Which rows of the Q and G conditions a lower bound can do without

Example 1: azete with its C1–H5 bond stretched to 1.55 Å, in 6-31G

Azete (C₃H₃N, SMILES C1=CN=C1, with its heavy atoms numbered from the left), with its C1–H5 bond stretched from 1.07 to 1.55 Å. Its nuclei are fixed at these points, in Å:
C1 −0.743 0.662 0
C2 0.579 0.792 0
N 0.794 −0.727 0
C4 −0.475 −0.843 0
H5 −1.976 1.601 0
H6 1.323 1.562 0
H7 −1.074 −1.736 0
We keep 20 electrons in 38 localized RHF/6-31G orbitals, and freeze 8 core electrons. Filled in Hartree–Fock: 1 = σ(C1–C2), 2 = πz(C1–C2), 3 = σ(C1–C4), 4 = σ(C1–H5), 5 = σ(C2–N), 6 = σ(C2–H6), 7 = sp(N), 8 = σ(N–C4), 9 = πz(N–C4), 10 = σ(C4–H7). Empty: 11 = σ*(C1–C2), 12 = πz*(C1–C2), 13 = σ*(C1–C4), 14 = σ*(C1–H5), 15 = σ*(C2–N), 16 = σ*(C2–H6), 17 = σ*(N–C4), 18 = πz*(N–C4), 19 = σ*(C4–H7). Outer (empty, and beyond the valence shells): 20–23 = s, px, py, pz on C1; 24–27 = s, px, py, pz on C2; 28–31 = s, px, py, pz on N; 32–35 = s, px, py, pz on C4; 36 = s on H5; 37 = s on H6; 38 = s on H7.

H is the Hamiltonian in these orbitals, defined by its integrals rounded to doubles, and E₀ is its lowest singlet energy, in this finite basis and not the continuum. Energies are in millihartree, measured from the Hartree–Fock energy, rounded to −169.46837 hartree. Hartree–Fock means the solution that our iterations reach, which need not be the lowest. Bounds are proved, rounding errors included, and other numbers are only computed. The bounds are rounded outwards, and the windows between them come from the printed numbers, as do percentages. A solve can stop short of its optimum, usually by under 0.1 millihartree, so two solves of the same program can differ slightly.

A lower bound L comes from a semidefinite program that writes H − L as a sum of squares, plus terms that vanish at this electron number and spin. The P, Q and G conditions supply the squares O†O in which O is a sum of terms a_p a_q (P), of terms a†_p a†_q (Q), or of terms a†_p a_q and a constant (G). The dual program minimizes the energy over one- and two-electron density matrices that give the vanishing terms a zero mean and no allowed square a negative one. No real state need have these relaxed density matrices. A square's mean is a quadratic form in its coefficients, so each condition says that this form's matrix has no negative eigenvalue. To write it, we normal-order the terms with respect to Hartree–Fock, and count distinct products of spin-orbital operators as orthonormal.

An upper bound comes from a trial state, for which we try two or more choices of orbitals and starting point, suggested by a rough solve of a larger program that also has squares of cubic operators, and keep the most promising. Apart from the bound, we compute the state's second-order perturbation correction, from a random sample of its terms if there are too many to sum.

A selected-CI trial state of about 1 million determinants in localized orbitals gives E₀ ≤ −430.7, and second-order perturbation theory would lower its energy by 12.1. P, Q and G give E₀ ≥ −605.9, so the window between the bounds is 175.2 wide.

Each of P, Q and G splits into blocks by the spin of O, with a row for each of its orthonormal two-operator terms. The table describes an optimal certificate. A block's weight is the sum of its squared coefficients, its rank counts the orthogonal squares that weigh over 1 millihartree, and its slack is the mean of its squares in the trial state. A spin multiplet of squares counts once in the rank, and in full in the weight.
block | rows | rank | weight | slack
singlet P | 741 | 392 | 24000 | 16.4
triplet P | 703 | 294 | 40000 | 13.6
singlet Q | 741 | 35 | 2100 | 11.6
triplet Q | 703 | 7 | 390 | 1.9
singlet G | 1444 | 292 | 43000 | 101.4
triplet G | 1444 | 159 | 19000 | 30.1

We now remove rows from Q and G, to make the program smaller. We sort the orbitals into classes: f = 1–10 (filled); e = 11–19 (empty valence); o = 20–38 (outer). The rows f†o of G are the terms a†_p a_q with p in f and q in o, the rows f†o† of Q are the terms a†_p a†_q, and ∗ is any orbital. Each round tries several removals, solves each roughly to find its loss, and keeps the one that loses least per row. We then solve that one accurately, so its bound can differ a little from what the loss suggests. Before solving, we find the rows' weight in the present certificate, and their deletion cost: the mean that the squares would have at the relaxed density matrices, where they now vanish, if we just deleted those terms.

A round's candidates are all such sets of rows, each within one block, that hold over 3.5% of the rows left in Q and G, counting as one any that would remove the same pairs of orbitals from the same block. With P, Q and G alone, we pass over any candidate that has 30% or more of the weight that Q and G began with. If we have more than eight to choose from, we try the four with the lowest value of (deletion cost + 0.01 × weight + 0.3)/rows^1.5, and four others at random. We leave out of the tables any whose solve doesn't converge. We stop after 11 rounds, or sooner if our losses reach half the window of P, Q and G, or if a round has fewer than four removals to compare.

Round 1, with 4332 rows of Q and G. We try 8 of the 38 candidates.
removal | rows | weight | deletion cost
(a) f†o† from triplet Q | 190 | 5.7 | 0.13
(b) e†o† from triplet Q | 171 | 0.0 | 0.04
(c) o†o† from triplet Q | 171 | 0.0 | 0.01
(d) o†∗† from triplet Q | 532 | 5.7 | 0.17
(e) ∗†f from singlet G | 380 | 5600 | 559
(f) ∗†e from singlet G | 342 | 12000 | 413
(g) f†∗ from triplet G | 380 | 14000 | 76.2
(h) ∗†∗ from triplet G | 1444 | 19000 | 0.00
Losses (here and below, from the unrounded bounds), smallest first: (c) 0.01, (b) 0.04, (a) 0.12, (d) 0.17, (g) 73.5, (h) 95.7, (f) 7750, (e) 8580.
We remove (c), which leaves E₀ ≥ −605.9, a window of 175.2.

Round 2, with 4161 rows of Q and G. We try 8 of the 37 candidates.
removal | rows | weight | deletion cost
(a) o†∗† from singlet Q | 551 | 22 | 8.1
(b) f†o† from triplet Q | 190 | 5.6 | 0.13
(c) e†o† from triplet Q | 171 | 0.0 | 0.04
(d) o†∗† from triplet Q | 361 | 5.7 | 0.17
(e) ∗†∗† from triplet Q | 532 | 390 | 0.00
(f) f†∗ from triplet G | 380 | 14000 | 76.2
(g) e†o from triplet G | 171 | 3200 | 6.4
(h) ∗†o from triplet G | 722 | 13000 | 21.4
Losses, smallest first: (c) 0.04, (b) 0.12, (d) 0.16, (e) 0.54, (g) 7.3, (a) 7.7, (h) 43.2, (f) 73.5.
We remove (c), which leaves E₀ ≥ −606.0, a window of 175.3.

Round 3, with 3990 rows of Q and G. We try 8 of the 34 candidates.
removal | rows | weight | deletion cost
(a) f†o† from singlet Q | 190 | 14 | 0.61
(b) o†o† from singlet Q | 190 | 4.2 | 4.2
(c) o†∗† from singlet Q | 551 | 22 | 8.1
(d) ∗†∗† from singlet Q | 741 | 2100 | 0.00
(e) f†o† from triplet Q | 190 | 5.4 | 0.12
(f) ∗†∗† from triplet Q | 361 | 370 | 0.00
(g) o†o from singlet G | 361 | 4000 | 18.8
(h) f†o from triplet G | 190 | 8600 | 13.5
Losses, smallest first: (e) 0.12, (f) 0.50, (a) 1.2, (b) 4.5, (c) 7.7, (h) 12.8, (d) 22.9, (g) 1670.
We remove (e), which leaves E₀ ≥ −606.1, a window of 175.4.

Round 4, with 3800 rows of Q and G. We try 8 of the 33 candidates.
removal | rows | weight | deletion cost
(a) f†o† from singlet Q | 190 | 14 | 0.61
(b) o†∗† from singlet Q | 551 | 22 | 8.1
(c) ∗†∗† from singlet Q | 741 | 2100 | 0.00
(d) f†∗† from triplet Q | 135 | 310 | 0.06
(e) ∗†∗† from triplet Q | 171 | 310 | 0.00
(f) o†f from singlet G | 190 | 88 | 83.0
(g) o†e from singlet G | 171 | 320 | 12.7
(h) o†f from triplet G | 190 | 11 | 10.8
Losses, smallest first: (e) 0.38, (d) 0.38, (a) 1.2, (h) 7.0, (b) 7.8, (c) 23.0, (g) 66.4, (f) 384.
We remove (e), which leaves E₀ ≥ −606.5, a window of 175.8.

Round 5, with 3629 rows of Q and G. We try 8 of the 31 candidates.
removal | rows | weight | deletion cost
(a) f†o† from singlet Q | 190 | 15 | 0.63
(b) f†∗† from singlet Q | 335 | 2100 | 42.6
(c) e†o† from singlet Q | 171 | 3.4 | 3.2
(d) e†∗† from singlet Q | 306 | 210 | 40.1
(e) o†∗† from singlet Q | 551 | 23 | 8.1
(f) ∗†∗† from singlet Q | 741 | 2200 | 0.00
(g) o†f from singlet G | 190 | 87 | 82.3
(h) o†o from singlet G | 361 | 4100 | 18.8
Losses, smallest first: (a) 1.3, (c) 3.8, (e) 7.8, (d) 22.7, (b) 23.9, (f) 23.9, (g) 384, (h) 1780.
We remove (a), which leaves E₀ ≥ −607.7, a window of 177.0.

Round 6, with 3439 rows of Q and G. We try 8 of the 30 candidates.
removal | rows | weight | deletion cost
(a) e†o† from singlet Q | 171 | 3.1 | 2.9
(b) o†o† from singlet Q | 190 | 4.0 | 3.9
(c) o†∗† from singlet Q | 361 | 7.0 | 6.8
(d) ∗†∗† from singlet Q | 551 | 1900 | 0.00
(e) o†f from singlet G | 190 | 87 | 82.6
(f) o†e from singlet G | 171 | 330 | 12.9
(g) o†f from triplet G | 190 | 11 | 10.9
(h) ∗†e from triplet G | 342 | 3900 | 63.6
Losses, smallest first: (a) 3.5, (b) 4.1, (c) 6.5, (g) 7.2, (d) 22.7, (h) 63.5, (f) 67.0, (e) 385.
We remove (c), which leaves E₀ ≥ −614.2, a window of 183.5.

Round 7, with 3078 rows of Q and G. We try 8 of the 27 candidates.
removal | rows | weight | deletion cost
(a) e†∗† from singlet Q | 135 | 120 | 24.9
(b) ∗†∗† from singlet Q | 190 | 1100 | 0.00
(c) f†o from singlet G | 190 | 17000 | 70.3
(d) f†∗ from triplet G | 380 | 15000 | 85.9
(e) o†e from triplet G | 171 | 140 | 3.5
(f) o†o from triplet G | 361 | 2000 | 2.8
(g) o†∗ from triplet G | 722 | 2200 | 18.1
(h) ∗†f from triplet G | 380 | 2000 | 88.7
Losses, smallest first: (e) 3.2, (f) 5.0, (a) 15.2, (b) 16.2, (g) 29.2, (h) 91.9, (d) 100, (c) 627.
We remove (f), which leaves E₀ ≥ −619.3, a window of 188.6.

Round 8, with 2717 rows of Q and G. We try 8 of the 28 candidates.
removal | rows | weight | deletion cost
(a) f†∗† from singlet Q | 145 | 980 | 22.0
(b) ∗†∗† from singlet Q | 190 | 1000 | 0.00
(c) f†o from triplet G | 190 | 12000 | 21.6
(d) e†∗ from triplet G | 342 | 3700 | 75.1
(e) o†f from triplet G | 190 | 18 | 16.9
(f) o†e from triplet G | 171 | 96 | 2.5
(g) o†∗ from triplet G | 361 | 110 | 19.4
(h) ∗†f from triplet G | 380 | 2100 | 94.4
Losses, smallest first: (f) 3.3, (a) 15.7, (b) 15.7, (e) 19.4, (g) 24.2, (c) 32.7, (d) 84.4, (h) 97.4.
We remove (f), which leaves E₀ ≥ −622.5, a window of 191.8.

Round 9, with 2546 rows of Q and G. We try 8 of the 31 candidates.
removal | rows | weight | deletion cost
(a) f†e† from singlet Q | 90 | 100 | 1.7
(b) f†∗† from singlet Q | 145 | 1000 | 22.6
(c) e†∗† from singlet Q | 135 | 130 | 24.5
(d) ∗†∗† from singlet Q | 190 | 1000 | 0.00
(e) o†e from singlet G | 171 | 350 | 14.0
(f) f†f from triplet G | 100 | 2000 | 10.5
(g) o†f from triplet G | 190 | 18 | 17.4
(h) ∗†f from triplet G | 380 | 2100 | 96.4
Losses, smallest first: (a) 6.8, (c) 15.0, (b) 16.0, (d) 16.0, (g) 20.9, (f) 39.2, (e) 70.6, (h) 102.
We remove (a), which leaves E₀ ≥ −629.4, a window of 198.7.

Round 10, with 2456 rows of Q and G. We try 8 of the 28 candidates.
removal | rows | weight | deletion cost
(a) ∗†∗† from singlet Q | 100 | 690 | 0.00
(b) e†o from singlet G | 171 | 4900 | 14.4
(c) o†e from singlet G | 171 | 340 | 14.5
(d) o†o from singlet G | 361 | 3800 | 19.8
(e) o†∗ from singlet G | 722 | 4200 | 121
(f) ∗†e from singlet G | 342 | 13000 | 451
(g) e†o from triplet G | 171 | 2100 | 4.6
(h) o†f from triplet G | 190 | 18 | 17.3
Losses, smallest first: (g) 8.1, (a) 9.2, (h) 20.9, (c) 71.5, (b) 105, (d) 2770, (e) 3970, (f) 8890.
We remove (g), which leaves E₀ ≥ −637.5, a window of 206.8.

Round 11, with 2285 rows of Q and G. We try 8 of the 28 candidates.
removal | rows | weight | deletion cost
(a) ∗†∗† from singlet Q | 100 | 720 | 0.00
(b) f†f from singlet G | 100 | 6000 | 184
(c) e†f from singlet G | 90 | 360 | 340
(d) e†o from singlet G | 171 | 4500 | 12.6
(e) o†o from singlet G | 361 | 3600 | 19.5
(f) o†∗ from singlet G | 722 | 4100 | 121
(g) f†f from triplet G | 100 | 1800 | 10.2
(h) o†f from triplet G | 190 | 18 | 17.1
Losses, smallest first: (a) 10.3, (h) 21.2, (g) 44.5, (d) 112, (c) 2190, (e) 3020, (f) 4160, (b) 9840.
We remove (a), which leaves E₀ ≥ −647.8, a window of 217.1.

In all, removing 50% of the rows of Q and G has taken the window from 175.2 to 217.1.

Example 2: diaziridine with its N3–H7 bond stretched to 1.35 Å, in 6-31G

The definitions and methods carry over from above, with every symbol now referring to this example.

Diaziridine (CH₄N₂, SMILES C1NN1, with its heavy atoms numbered from the left), with its N3–H7 bond stretched from 1.02 to 1.35 Å. Its nuclei are fixed at these points, in Å:
C 0.002 −0.068 0.793
N2 −0.192 0.74 −0.365
N3 0.224 −0.641 −0.494
H4 −0.898 −0.317 1.348
H5 0.887 0.068 1.406
H6 0.603 1.346 −0.568
H7 −0.821 −1.375 −0.933
We keep 18 electrons in 32 localized RHF/6-31G orbitals, and freeze 6 core electrons. Filled in Hartree–Fock: 1 = σ(C–N2), 2 = σ(C–N3), 3 = σ(C–H4), 4 = σ(C–H5), 5 = sp(N2), 6 = σ(N2–N3), 7 = σ(N2–H6), 8 = sp(N3), 9 = σ(N3–H7). Empty: 10 = σ*(C–N2), 11 = σ*(C–N3), 12 = σ*(C–H4), 13 = σ*(C–H5), 14 = σ*(N2–N3), 15 = σ*(N2–H6), 16 = σ*(N3–H7). Outer (empty, and beyond the valence shells): 17–20 = s, px, py, pz on C; 21–24 = s, px, py, pz on N2; 25–28 = s, px, py, pz on N3; 29 = s on H4; 30 = s on H5; 31 = s on H6; 32 = s on H7.

Energies are in millihartree, measured from the Hartree–Fock energy, rounded to −148.85148 hartree.

The T2′ condition supplies (C + u)†(C + u) + (C + v)(C + v)†, whose three-body parts cancel. Here C is a sum of cubic terms a†_p a_q a_r, and u and v are sums of single annihilators. We use the doublet part of T2′, in which C has spin ½ and is a sum of terms E_pq a_r, where E_pq = a†_p↑ a_q↑ + a†_p↓ a_q↓.

A selected-CI trial state of about 1 million determinants in localized orbitals gives E₀ ≤ −352.3, and second-order perturbation theory would lower its energy by 8.7. P, Q and G give E₀ ≥ −475.1, so the window between the bounds is 122.8 wide.

We also impose T2′ on the 4096 index triples pqr with no outer index, and keep it throughout this search. Then E₀ ≥ −436.9, a window of 84.6.

The table describes an optimal certificate, apart from its T2′ squares. With T2′, the ranks can depend on how many squares our solver starts with, and need not be what the optimum requires.
block | rows | rank | weight | slack
singlet P | 528 | 257 | 14000 | 5.6
triplet P | 496 | 206 | 33000 | 8.1
singlet Q | 528 | 18 | 3100 | 5.0
triplet Q | 496 | 0 | under 1 | 0.0
singlet G | 1024 | 180 | 30000 | 36.8
triplet G | 1024 | 96 | 10000 | 6.0

We now remove rows from Q and G, to make the program smaller. We sort the orbitals into classes: f = 1–9 (filled); e = 10–16 (empty valence); o = 17–32 (outer).

Round 1, with 3072 rows of Q and G. We try 8 of the 38 candidates.
removal | rows | weight | deletion cost
(a) o†o† from singlet Q | 136 | 7.3 | 7.3
(b) f†o† from triplet Q | 144 | 0.0 | 0.00
(c) f†∗† from triplet Q | 243 | 0.0 | 0.00
(d) e†∗† from triplet Q | 196 | 0.0 | 0.00
(e) o†∗† from triplet Q | 376 | 0.0 | 0.00
(f) ∗†∗† from triplet Q | 496 | 0.0 | 0.00
(g) e†∗ from singlet G | 224 | 3400 | 237
(h) ∗†f from triplet G | 288 | 230 | 29.5
Losses (here and below, from the unrounded bounds), smallest first: (f) 0.00, (b) 0.00, (c) 0.00, (d) 0.00, (e) 0.00, (a) 6.9, (h) 11.5, (g) 378.
We remove (f), which leaves E₀ ≥ −436.9, a window of 84.6.

Round 2, with 2576 rows of Q and G. We try 8 of the 31 candidates.
removal | rows | weight | deletion cost
(a) f†o† from singlet Q | 144 | 11 | 0.29
(b) o†∗† from singlet Q | 392 | 23 | 12.9
(c) ∗†f from singlet G | 288 | 3300 | 351
(d) ∗†∗ from singlet G | 1024 | 30000 | 1.0
(e) f†∗ from triplet G | 288 | 9000 | 30.3
(f) o†e from triplet G | 112 | 55 | 1.1
(g) o†o from triplet G | 256 | 600 | 1.1
(h) o†∗ from triplet G | 512 | 670 | 15.2
Losses, smallest first: (a) 0.54, (f) 1.2, (g) 1.3, (b) 8.2, (e) 12.8, (h) 16.8, (c) 1200, (d) 1970.
We remove (a), which leaves E₀ ≥ −437.4, a window of 85.1.

Round 3, with 2432 rows of Q and G. We try 8 of the 30 candidates.
removal | rows | weight | deletion cost
(a) e†o from singlet G | 112 | 1800 | 7.0
(b) ∗†o from singlet G | 512 | 20000 | 98.4
(c) e†∗ from triplet G | 224 | 710 | 17.1
(d) o†f from triplet G | 144 | 14 | 13.6
(e) o†e from triplet G | 112 | 55 | 1.1
(f) o†o from triplet G | 256 | 600 | 1.1
(g) o†∗ from triplet G | 512 | 670 | 15.5
(h) ∗†∗ from triplet G | 1024 | 11000 | 0.00
Losses, smallest first: (e) 1.2, (f) 1.3, (d) 7.7, (c) 7.8, (g) 17.2, (h) 19.4, (a) 38.8, (b) 1690.
We remove (f), which leaves E₀ ≥ −438.7, a window of 86.4.

Round 4, with 2176 rows of Q and G. We try 8 of the 31 candidates.
removal | rows | weight | deletion cost
(a) f†∗† from singlet Q | 108 | 3000 | 35.8
(b) o†∗† from singlet Q | 248 | 13 | 12.7
(c) o†o from singlet G | 256 | 2600 | 14.6
(d) ∗†∗ from singlet G | 1024 | 30000 | 1.1
(e) f†f from triplet G | 81 | 67 | 0.73
(f) e†o from triplet G | 112 | 230 | 0.59
(g) e†∗ from triplet G | 224 | 340 | 17.7
(h) o†e from triplet G | 112 | 43 | 0.92
Losses, smallest first: (f) 0.66, (e) 0.77, (h) 1.4, (g) 7.1, (b) 8.1, (a) 8.3, (c) 1190, (d) 2900.
We remove (f), which leaves E₀ ≥ −439.3, a window of 87.0.

Round 5, with 2064 rows of Q and G. We try 8 of the 29 candidates.
removal | rows | weight | deletion cost
(a) e†o† from singlet Q | 112 | 5.5 | 5.3
(b) o†o† from singlet Q | 136 | 7.6 | 7.5
(c) o†∗† from singlet Q | 248 | 13 | 12.8
(d) ∗†∗† from singlet Q | 384 | 3000 | 0.00
(e) ∗†∗ from singlet G | 1024 | 30000 | 1.1
(f) f†f from triplet G | 81 | 41 | 0.53
(g) o†e from triplet G | 112 | 27 | 0.64
(h) ∗†e from triplet G | 224 | 870 | 10.4
Losses, smallest first: (f) 0.68, (g) 1.1, (a) 4.3, (h) 4.6, (b) 7.3, (c) 8.3, (d) 8.5, (e) 3010.
We remove (f), which leaves E₀ ≥ −440.0, a window of 87.7.

Round 6, with 1983 rows of Q and G. We try 8 of the 28 candidates.
removal | rows | weight | deletion cost
(a) o†∗† from singlet Q | 248 | 13 | 13.0
(b) ∗†∗† from singlet Q | 384 | 3100 | 0.00
(c) f†o from singlet G | 144 | 15000 | 80.0
(d) e†o from singlet G | 112 | 1800 | 7.2
(e) f†∗ from triplet G | 207 | 9500 | 31.4
(f) o†e from triplet G | 112 | 25 | 0.61
(g) o†∗ from triplet G | 256 | 41 | 15.8
(h) ∗†∗ from triplet G | 575 | 9600 | 0.00
Losses, smallest first: (f) 1.1, (a) 8.5, (b) 8.7, (g) 15.1, (e) 16.8, (h) 16.8, (d) 43.6, (c) 518.
We remove (f), which leaves E₀ ≥ −441.1, a window of 88.8.

Round 7, with 1871 rows of Q and G. We try 8 of the 26 candidates.
removal | rows | weight | deletion cost
(a) f†∗† from singlet Q | 108 | 3100 | 37.4
(b) e†o† from singlet Q | 112 | 5.6 | 5.4
(c) o†o† from singlet Q | 136 | 7.8 | 7.8
(d) o†∗† from singlet Q | 248 | 13 | 13.2
(e) ∗†∗† from singlet Q | 384 | 3100 | 0.00
(f) e†∗ from singlet G | 224 | 3300 | 238
(g) o†f from singlet G | 144 | 100 | 98.7
(h) ∗†f from singlet G | 288 | 3200 | 353
Losses, smallest first: (b) 4.5, (c) 7.5, (d) 8.6, (e) 8.8, (a) 8.8, (f) 399, (g) 441, (h) 1380.
We remove (e), which leaves E₀ ≥ −449.9, a window of 97.6.

Round 8, with 1487 rows of Q and G. We try 8 of the 24 candidates.
removal | rows | weight | deletion cost
(a) f†e from singlet G | 63 | 6300 | 145
(b) f†o from singlet G | 144 | 17000 | 85.3
(c) e†o from singlet G | 112 | 2000 | 8.5
(d) o†e from singlet G | 112 | 310 | 7.9
(e) o†o from singlet G | 256 | 2800 | 17.7
(f) ∗†∗ from singlet G | 1024 | 34000 | 1.3
(g) e†f from triplet G | 63 | 25 | 24.3
(h) o†f from triplet G | 144 | 22 | 21.1
Losses, smallest first: (g) 9.2, (h) 22.6, (d) 35.0, (c) 41.5, (a) 276, (b) 533, (e) 1580, (f) 3280.
We remove (g), which leaves E₀ ≥ −459.1, a window of 106.8.

Round 9, with 1424 rows of Q and G. We try 8 of the 21 candidates.
removal | rows | weight | deletion cost
(a) f†∗ from singlet G | 288 | 26000 | 380
(b) o†e from singlet G | 112 | 280 | 7.0
(c) ∗†e from singlet G | 224 | 7900 | 187
(d) ∗†∗ from singlet G | 1024 | 33000 | 1.2
(e) f†e from triplet G | 63 | 290 | 0.93
(f) f†∗ from triplet G | 207 | 8800 | 16.6
(g) o†f from triplet G | 144 | 17 | 16.4
(h) ∗†e from triplet G | 112 | 310 | 1.1
Losses, smallest first: (e) 1.5, (h) 1.8, (g) 14.9, (f) 16.0, (b) 31.3, (c) 410, (a) 2160, (d) 3270.
We remove (h), which leaves E₀ ≥ −460.9, a window of 108.6.

Round 10, with 1312 rows of Q and G. We try 8 of the 19 candidates.
removal | rows | weight | deletion cost
(a) f†∗ from singlet G | 288 | 26000 | 380
(b) e†o from singlet G | 112 | 1600 | 6.6
(c) e†∗ from singlet G | 224 | 3200 | 238
(d) o†e from singlet G | 112 | 290 | 7.1
(e) o†o from singlet G | 256 | 2700 | 16.6
(f) o†∗ from singlet G | 512 | 3100 | 135
(g) ∗†∗ from singlet G | 1024 | 33000 | 1.2
(h) o†f from triplet G | 144 | 16 | 15.2
Losses, smallest first: (h) 13.6, (d) 30.9, (b) 38.6, (c) 385, (e) 1580, (a) 2180, (f) 2510, (g) 3320.
We remove (h), which leaves E₀ ≥ −474.5, a window of 122.2.

Round 11, with 1168 rows of Q and G. We try 8 of the 17 candidates.
removal | rows | weight | deletion cost
(a) o†f from singlet G | 144 | 130 | 126
(b) o†e from singlet G | 112 | 270 | 6.3
(c) o†o from singlet G | 256 | 2300 | 11.9
(d) o†∗ from singlet G | 512 | 2700 | 143
(e) ∗†f from singlet G | 288 | 3000 | 360
(f) ∗†e from singlet G | 224 | 7700 | 180
(g) ∗†∗ from singlet G | 1024 | 31000 | 0.95
(h) f†o from triplet G | 144 | 1600 | 0.00
Losses, smallest first: (h) 0.59, (b) 25.4, (f) 398, (a) 521, (e) 1440, (c) 1660, (d) 2610, (g) 3400.
We remove (h), which leaves E₀ ≥ −475.1, a window of 122.8.

In all, removing 67% of the rows of Q and G has taken the window from 84.6 to 122.8.

Example 3: methyl hypochlorite, in 6-31G

The definitions and methods carry over from above, with every symbol now referring to this example.

Methyl hypochlorite (CH₃ClO, SMILES COCl). Its nuclei are fixed at these points, in Å:
C 0.277 −1.52 0
O −0.634 −0.46 0
Cl 0.115 1.073 0
H4 0.907 −1.52 −0.895
H5 −0.356 −2.409 0
H6 0.907 −1.52 0.895
We keep 20 electrons in 30 localized RHF/6-31G orbitals, and freeze 14 core electrons. Filled in Hartree–Fock: 1 = σ(C–O), 2 = σ(C–H4), 3 = σ(C–H5), 4 = σ(C–H6), 5 = sp(O), 6 = pz(O), 7 = σ(O–Cl), 8 = s(Cl), 9 = p(Cl), 10 = pz(Cl). Empty: 11 = σ*(C–O), 12 = σ*(C–H4), 13 = σ*(C–H5), 14 = σ*(C–H6), 15 = σ*(O–Cl). Outer (empty, and beyond the valence shells): 16–19 = s, px, py, pz on C; 20–23 = s, px, py, pz on O; 24–27 = s, px, py, pz on Cl; 28 = s on H4; 29 = s on H5; 30 = s on H6.

Energies are in millihartree, measured from the Hartree–Fock energy, rounded to −573.79905 hartree.

A selected-CI trial state of about 1 million determinants in localized orbitals gives E₀ ≤ −286.4, and second-order perturbation theory would lower its energy by 3.4. P, Q and G give E₀ ≥ −371.9, so the window between the bounds is 85.5 wide.

The table describes an optimal certificate.
block | rows | rank | weight | slack
singlet P | 465 | 195 | 12000 | 6.7
triplet P | 435 | 141 | 26000 | 9.1
singlet Q | 465 | 34 | 3200 | 6.9
triplet Q | 435 | 6 | 1100 | 2.3
singlet G | 900 | 210 | 34000 | 45.8
triplet G | 900 | 124 | 15000 | 14.6

We now remove rows from Q and G, to make the program smaller. We sort the orbitals into classes: n = 5, 6, 8–10 (filled, on one atom); f = 1–4, 7 (other filled); e = 11–30 (empty). The rows n†e of G are the terms a†_p a_q with p in n and q in e, the rows n†e† of Q are the terms a†_p a†_q, and ∗ is any orbital.

With P, Q and G alone, we pass over any candidate that has 30% or more of the weight that Q and G began with.

Round 1, with 2700 rows of Q and G. We try 8 of the 38 candidates.
removal | rows | weight | deletion cost
(a) f†e† from singlet Q | 100 | 60 | 0.88
(b) e†e† from singlet Q | 210 | 36 | 35.2
(c) e†e† from triplet Q | 190 | 0.2 | 0.17
(d) e†∗† from triplet Q | 390 | 1000 | 0.12
(e) ∗†∗† from triplet Q | 435 | 1100 | 0.00
(f) e†e from singlet G | 400 | 8200 | 76.6
(g) n†e from triplet G | 100 | 2800 | 10.7
(h) f†∗ from triplet G | 150 | 7200 | 38.2
Losses (here and below, from the unrounded bounds), smallest first: (c) 0.16, (d) 1.9, (e) 2.0, (a) 2.9, (g) 9.5, (b) 21.4, (h) 33.1, (f) 6640.
We remove (c), which leaves E₀ ≥ −372.0, a window of 85.6.

Round 2, with 2510 rows of Q and G. We try 8 of the 37 candidates.
removal | rows | weight | deletion cost
(a) n†e† from singlet Q | 100 | 130 | 0.93
(b) f†e† from singlet Q | 100 | 61 | 0.88
(c) f†∗† from singlet Q | 140 | 1500 | 20.0
(d) ∗†∗† from singlet Q | 465 | 3200 | 0.00
(e) ∗†∗† from triplet Q | 245 | 1000 | 0.00
(f) n†∗ from singlet G | 150 | 11000 | 113
(g) f†∗ from singlet G | 150 | 15000 | 212
(h) e†f from triplet G | 100 | 33 | 31.7
Losses, smallest first: (e) 1.9, (a) 2.1, (b) 2.9, (c) 11.6, (h) 13.5, (d) 25.5, (f) 2000, (g) 2050.
We remove (e), which leaves E₀ ≥ −373.9, a window of 87.5.

Round 3, with 2265 rows of Q and G. We try 8 of the 31 candidates.
removal | rows | weight | deletion cost
(a) n†e† from singlet Q | 100 | 170 | 1.3
(b) n†∗† from singlet Q | 140 | 2200 | 15.8
(c) f†e† from singlet Q | 100 | 92 | 0.99
(d) e†∗† from singlet Q | 410 | 300 | 39.6
(e) ∗†∗† from singlet Q | 465 | 3400 | 0.00
(f) e†∗ from singlet G | 600 | 8800 | 338
(g) e†e from triplet G | 400 | 4100 | 8.0
(h) ∗†∗ from triplet G | 900 | 15000 | 0.00
Losses, smallest first: (a) 2.7, (c) 3.3, (g) 17.6, (b) 24.1, (d) 27.7, (e) 33.4, (h) 79.7, (f) 7730.
We remove (a), which leaves E₀ ≥ −376.7, a window of 90.3.

Round 4, with 2165 rows of Q and G. We try 8 of the 29 candidates.
removal | rows | weight | deletion cost
(a) f†e† from singlet Q | 100 | 72 | 0.72
(b) ∗†∗† from singlet Q | 365 | 2900 | 0.00
(c) n†e from singlet G | 100 | 8000 | 73.7
(d) ∗†n from singlet G | 150 | 2500 | 138
(e) n†∗ from triplet G | 150 | 4400 | 17.3
(f) e†e from triplet G | 400 | 4400 | 8.5
(g) e†∗ from triplet G | 600 | 4400 | 50.7
(h) ∗†f from triplet G | 150 | 1500 | 36.5
Losses, smallest first: (a) 4.7, (f) 19.4, (b) 30.7, (e) 33.2, (h) 41.5, (g) 60.1, (c) 616, (d) 4030.
We remove (a), which leaves E₀ ≥ −381.3, a window of 94.9.

Round 5, with 2065 rows of Q and G. We try 8 of the 26 candidates.
removal | rows | weight | deletion cost
(a) e†e† from singlet Q | 210 | 35 | 33.5
(b) ∗†∗† from singlet Q | 265 | 2300 | 0.00
(c) n†e from singlet G | 100 | 8000 | 76.2
(d) n†∗ from singlet G | 150 | 11000 | 124
(e) f†∗ from singlet G | 150 | 16000 | 228
(f) f†e from triplet G | 100 | 6200 | 31.4
(g) e†e from triplet G | 400 | 4600 | 8.6
(h) e†∗ from triplet G | 600 | 4600 | 53.0
Losses, smallest first: (f) 16.3, (a) 20.3, (g) 20.7, (b) 26.0, (h) 66.2, (c) 633, (d) 4490, (e) 4490.
We remove (g), which leaves E₀ ≥ −402.0, a window of 115.6.

Round 6, with 1665 rows of Q and G. We try 8 of the 25 candidates.
removal | rows | weight | deletion cost
(a) e†e† from singlet Q | 210 | 38 | 36.8
(b) ∗†∗† from singlet Q | 265 | 2100 | 0.00
(c) ∗†f from singlet G | 150 | 3300 | 245
(d) n†e from triplet G | 100 | 4000 | 18.5
(e) n†∗ from triplet G | 150 | 5000 | 22.1
(f) e†n from triplet G | 100 | 19 | 17.8
(g) ∗†n from triplet G | 150 | 910 | 23.2
(h) ∗†∗ from triplet G | 500 | 14000 | 0.00
Losses, smallest first: (f) 18.1, (a) 26.2, (d) 29.9, (b) 32.7, (g) 33.6, (e) 40.9, (h) 82.8, (c) 4260.
We remove (b), which leaves E₀ ≥ −434.8, a window of 148.4.

In all, removing 48% of the rows of Q and G has taken the window from 85.5 to 148.4.